A characteristic polynomial for atoms coupled to cavities on a star with three arms

The bonds ⟨ij⟩ are 1–2, 1–3, 1–4. N bosonic excitations hop by −Σ t(bᵢ†bⱼ + bⱼ†bᵢ). On sites 2, 3 and 4 a two-level atom holds at most one, at energy δ, and elsewhere a cavity holds any number, at energy 0. Enclose the lowest eigenvalue E₀ for
  (a) N = 3; t = 2; δ = 1
  (b) N = 3; t = 3; δ = −1
  (c) N = 3; t = 3; δ = 2

Bounds are rounded outwards (lower ones down, upper ones up). Percentages come from the rounded numbers as printed.

(a) Use the symmetric wavefunction ψ of the N positions, labelled by the sites' occupations. A hop from a site with n bosons then carries a factor n. No off-diagonal element is positive, so by Perron–Frobenius some ground state is nonnegative and has every symmetry. Up to the site permutations (2 3 4) and (2 3), the amplitudes (with their weights) are ψ₁ on 3000 (1), ψ₂ on 2100 (9), ψ₃ on 1110 (18), ψ₄ on 0111 (6). The weight w counts the configurations that share an amplitude, times N!/Π nᵢ!. H is symmetric for the squared norm Σ wψ², and ⟨H⟩ = Σ wψ(Hψ)/Σ wψ². On the amplitudes, H acts as
  (Hψ)₁ = −18ψ₂
  (Hψ)₂ = −2ψ₁ + ψ₂ − 8ψ₃
  (Hψ)₃ = −4ψ₂ + 2ψ₃ − 2ψ₄
  (Hψ)₄ = −6ψ₃ + 3ψ₄
The sums of the principal minors, size by size, are 1 + 2 + 3 = 6; −36 − 30 + 3 − 6 = −69; −72 − 108 − 102 = −282; 216. So q(x) = det(x − H) = x⁴ − 6x³ − 69x² + 282x + 216.

Expand about a whole number just below the spectrum: q(−8 + u) = u⁴ − 38u³ + 459u² − 1814u + 712. The roots u are real because H is Hermitian, and positive because the signs alternate. With cₖ the coefficient of uᵏ, Σ 1/u = −c₁/c₀ and Σ 1/u² = (c₁² − 2c₀c₂)/c₀², and each sum exceeds the term of the lowest root. Σ 1/u = 907/356 gives E₀ ≥ −7.6075 (Newton's step), and Σ 1/u² = (1814² − 2·712·459)/712² gives E₀ ≥ −8 + 712/√2636980 ≥ −7.5616. The quotient of the sums is a weighted mean of the roots, so E₀ ≤ −8 + 1814·712/2636980 ≤ −7.5102. The trial state ψ = (9, 4, 2, 1) has Hψ = (−72, −30, −14, −9) and ⟨H⟩ = (−648 − 1080 − 504 − 54)/(81 + 144 + 72 + 6) = −762/101 ≤ −7.5445.

Hence −7.5616 ≤ E₀ ≤ −7.5445, a gap of 0.23% of the trial energy's depth below the best unsymmetrized configuration (at 0). Numerically (uncertified) E₀ ≈ −7.5603, so the upper bound has 92% of the slack.

(b) Now
  (Hψ)₁ = −27ψ₂
  (Hψ)₂ = −3ψ₁ − ψ₂ − 12ψ₃
  (Hψ)₃ = −6ψ₂ − 2ψ₃ − 3ψ₄
  (Hψ)₄ = −9ψ₃ − 3ψ₄
The minors add to −1 − 2 − 3 = −6; −81 − 70 + 3 − 21 = −169; 162 + 243 + 237 = 642; 1701. So q(x) = x⁴ + 6x³ − 169x² − 642x + 1701.

Now q(−15 + u) = u⁴ − 54u³ + 911u² − 5022u + 3681. Σ 1/u = 558/409 gives E₀ ≥ −14.2671, and Σ 1/u² = (5022² − 2·3681·911)/3681² gives E₀ ≥ −15 + 3681/√18513702 ≥ −14.1446. Their quotient gives E₀ ≤ −15 + 5022·3681/18513702 ≤ −14.0014. The trial state ψ = (9, 5, 3, 2) has Hψ = (−135, −68, −42, −33) and ⟨H⟩ = (−1215 − 3060 − 2268 − 396)/(81 + 225 + 162 + 24) = −2313/164 ≤ −14.1036.

Hence −14.1446 ≤ E₀ ≤ −14.1036, a gap of 0.37% of the trial energy's depth below the best unsymmetrized configuration (at −3). Numerically E₀ ≈ −14.1394, so the upper bound has 87% of the slack.

(c) Now
  (Hψ)₁ = −27ψ₂
  (Hψ)₂ = −3ψ₁ + 2ψ₂ − 12ψ₃
  (Hψ)₃ = −6ψ₂ + 4ψ₃ − 3ψ₄
  (Hψ)₄ = −9ψ₃ + 6ψ₄
The minors add to 2 + 4 + 6 = 12; −81 − 64 + 12 − 3 = −136; −324 − 486 − 438 = −1248; 243. So q(x) = x⁴ − 12x³ − 136x² + 1248x + 243.

Now q(−11 + u) = u⁴ − 56u³ + 986u² − 5440u + 672. Σ 1/u = 170/21 gives E₀ ≥ −10.8765, and Σ 1/u² = (5440² − 2·672·986)/672² gives E₀ ≥ −11 + 672/√28268416 ≥ −10.8737. Their quotient gives E₀ ≤ −11 + 5440·672/28268416 ≤ −10.8706. The trial state ψ = (10, 4, 2, 1) has Hψ = (−108, −46, −19, −12) and ⟨H⟩ = (−1080 − 1656 − 684 − 72)/(100 + 144 + 72 + 6) = −1746/161 ≤ −10.8447.

Hence −10.8737 ≤ E₀ ≤ −10.8706, a gap of 0.029% of the upper bound's depth below the best unsymmetrized configuration (at 0). Numerically E₀ ≈ −10.87360, so the upper bound has 97% of the slack.